Contact forces on a line: energy bounds for AAABC with masses 1 : 3 : 3

Particles on a continuous line, at zero total momentum, have H = Σpᵢ²/2mᵢ − Σgᵢⱼ δ(xᵢ − xⱼ), with ħ = 1, masses m_A = 1, m_B = 3 and m_C = 3, and couplings g_AA = 1, g_AB = 3, g_AC = 4 and g_BC = 4. Like particles are bosons. Bound the bottom E of the spectrum of AAABC, and test its stability.

Bounds given as decimals are rounded outwards (lower ones down, upper ones up), and decimal values of ε down. Percentages come from the printed numbers.

Pairs. If the kinetic energy is shared out as Σaᵢⱼpᵢⱼ², with pᵢⱼ conjugate to xᵢ − xⱼ, each attractive pair contributes at least −g²/4a. With μ the reduced mass, the naive a = 1/(8μ) drops the pairs' overall motion, and Hall and Post's a = (mᵢ + mⱼ)/(2μΣm) does not. Their optimized version also mixes spectators' momenta into each pᵢⱼ (particles are numbered alphabetically). Percentages are gaps to the best upper bound, relative to its size.
The attractive pairs AA, AB, AC and BC get a = (1/4, 1/6, 1/6, 1/12) and E ≥ 3 × (−1) + 3 × (−27/2) + 3 × (−24) − 48 = −327/2 (141%), or a = (2/9, 8/27, 8/27, 2/9) and E ≥ 3 × (−9/8) + 3 × (−243/32) + 3 × (−27/2) − 18 = −2709/32 (25%). With p₁₂ = (p₁ − p₂)/2, p₁₄ = (p₁ − p₄)/2 − (2/7)(p₂ + p₃) − (19/70)p₅, p₁₅ = (p₁ − p₅)/2 − (21/68)(p₂ + p₃) − (5/17)p₄ and p₄₅ = (p₄ − p₅)/2 − (1/30)(p₁ + p₂ + p₃), the shares can be a = (0.11937, 0.28589, 0.35765, 0.24304), rounded down, and E ≥ −79.91 (18%).

Orderings. Cut space into the orderings of the particles, and split each contact's g into shares y and y′ for the two orderings that meet there. In one ordering, give the particles numbers u that step up by y from left to right. Completing the squares |∂ᵢΨ + 2mᵢuᵢΨ|², with Σmu shifted to 0, absorbs those shares and leaves the energy ε = −2[Σmu² − (Σmu)²/Σm], so E ≥ min ε. One choice is y = g/2. Another is Barta's, 2mᵢuᵢ = −∂ᵢ ln ψ for ψ = exp(−Σκᵢⱼ|xᵢ − xⱼ|) with κ = μg, and then ε is ψ's local energy. Mirror images are counted together.
Here κ = 1/2 (AA), 9/4 (AB), 3 (AC) and 6 (BC).
ordering | ε for y = g/2 | 2mu from ψ | its ε
AAABC | −49 | −25/4, −21/4, −17/4, 3/4, 15 | −1279/16
AAACB | −62 | −25/4, −21/4, −17/4, 3, 51/4 | −1135/16
AABAC | −670/9 | −25/4, −21/4, −15/4, 1/4, 15 | −1171/16
AABCA | −532/9 | −25/4, −21/4, −15/4, 9, 25/4 | −1099/16
AACAB | −790/9 | −25/4, −21/4, −3, 7/4, 51/4 | −1015/16
AACBA | −571/9 | −25/4, −21/4, −3, 33/4, 25/4 | −1051/16
ABAAC | −625/9 | −25/4, −33/4, −3/4, 1/4, 15 | −1099/16
ABACA | −775/9 | −25/4, −33/4, −3/4, 9, 25/4 | −1027/16
ACAAB | −700/9 | −25/4, −9, 3/4, 7/4, 51/4 | −991/16
BAAAC | −62 | −51/4, −7/4, −3/4, 1/4, 15 | −1063/16
Halving is limited by AACAB, where u = (0, 1/2, 5/2, 9/2, 6) and E ≥ −2[589/4 − (61/2)²/9] = −790/9 (29%). Barta's choice is limited by AAABC, and gives E ≥ −1279/16 (18%).

Best shares. Maximizing min ε, with y + y′ ≥ g at each contact, is a convex problem, whose solution is rounded here. The last column compares its multipliers with the orderings' probabilities in the best one-term trial state shown below, each rounded so that they add up to 1.
ordering | y | ε | probability
AAABC | 0.5, 0.5, 2.046, 2.173 | −67.95 | 0.085 / 0.073
AAACB | 0.5, 0.5, 2.359, 1.827 | −67.95 | 0.090 / 0.086
AABAC | 0.5, 1.802, 0.954, 2.138 | −67.94 | 0.082 / 0.075
AABCA | 0.5, 1.924, 2.057, 1.862 | −67.94 | 0.181 / 0.181
AACAB | 0.5, 2.02, 1.641, 1.211 | −67.94 | 0.088 / 0.093
AACBA | 0.5, 2.115, 1.943, 1.789 | −67.95 | 0.184 / 0.190
ABAAC | 1.597, 1.198, 0.5, 2.219 | −67.95 | 0.061 / 0.060
ABACA | 1.686, 1.076, 1.885, 1.781 | −67.94 | 0.137 / 0.143
ACAAB | 1.708, 1.98, 0.5, 1.314 | −67.95 | 0.064 / 0.070
BAAAC | 1.403, 0.5, 0.5, 2.292 | −67.92 | 0.028 / 0.029
So E ≥ −67.95, and with six decimals in y, E ≥ −67.940 (0.10%, 0.09 s).

Upper bounds. The state exp(−Σ c × gap between neighbours) is continuous if each rate c depends only on the two groups that the gap separates, and an ordering then has weight Π1/c, as does its mirror image.
Barta's ψ has c = 25/4 (A|AABC), 51/4 (B|AAAC), 15 (C|AAAB), 23/2 (AA|ABC), 29/2 (AB|AAC), 61/4 (AC|AAB) and 63/4 (BC|AAA), and the weighted mean of its ε gives E ≤ −67.79. A sum of six such terms gives −67.872 (3.2 s).

Result. The same method bounds the fragments, whose energies are the break-up thresholds. For the whole cluster, −67.940 ≤ E ≤ −67.872. The thresholds obey E(AABC) ≥ −45.984, E(ABC) + E(AA) ≥ −27.660, E(AAAC) ≥ −23.960 and E(AAC) + E(AB) ≥ −17.282, and the rest are no lower than the last, so AAABC is stable by at least 21.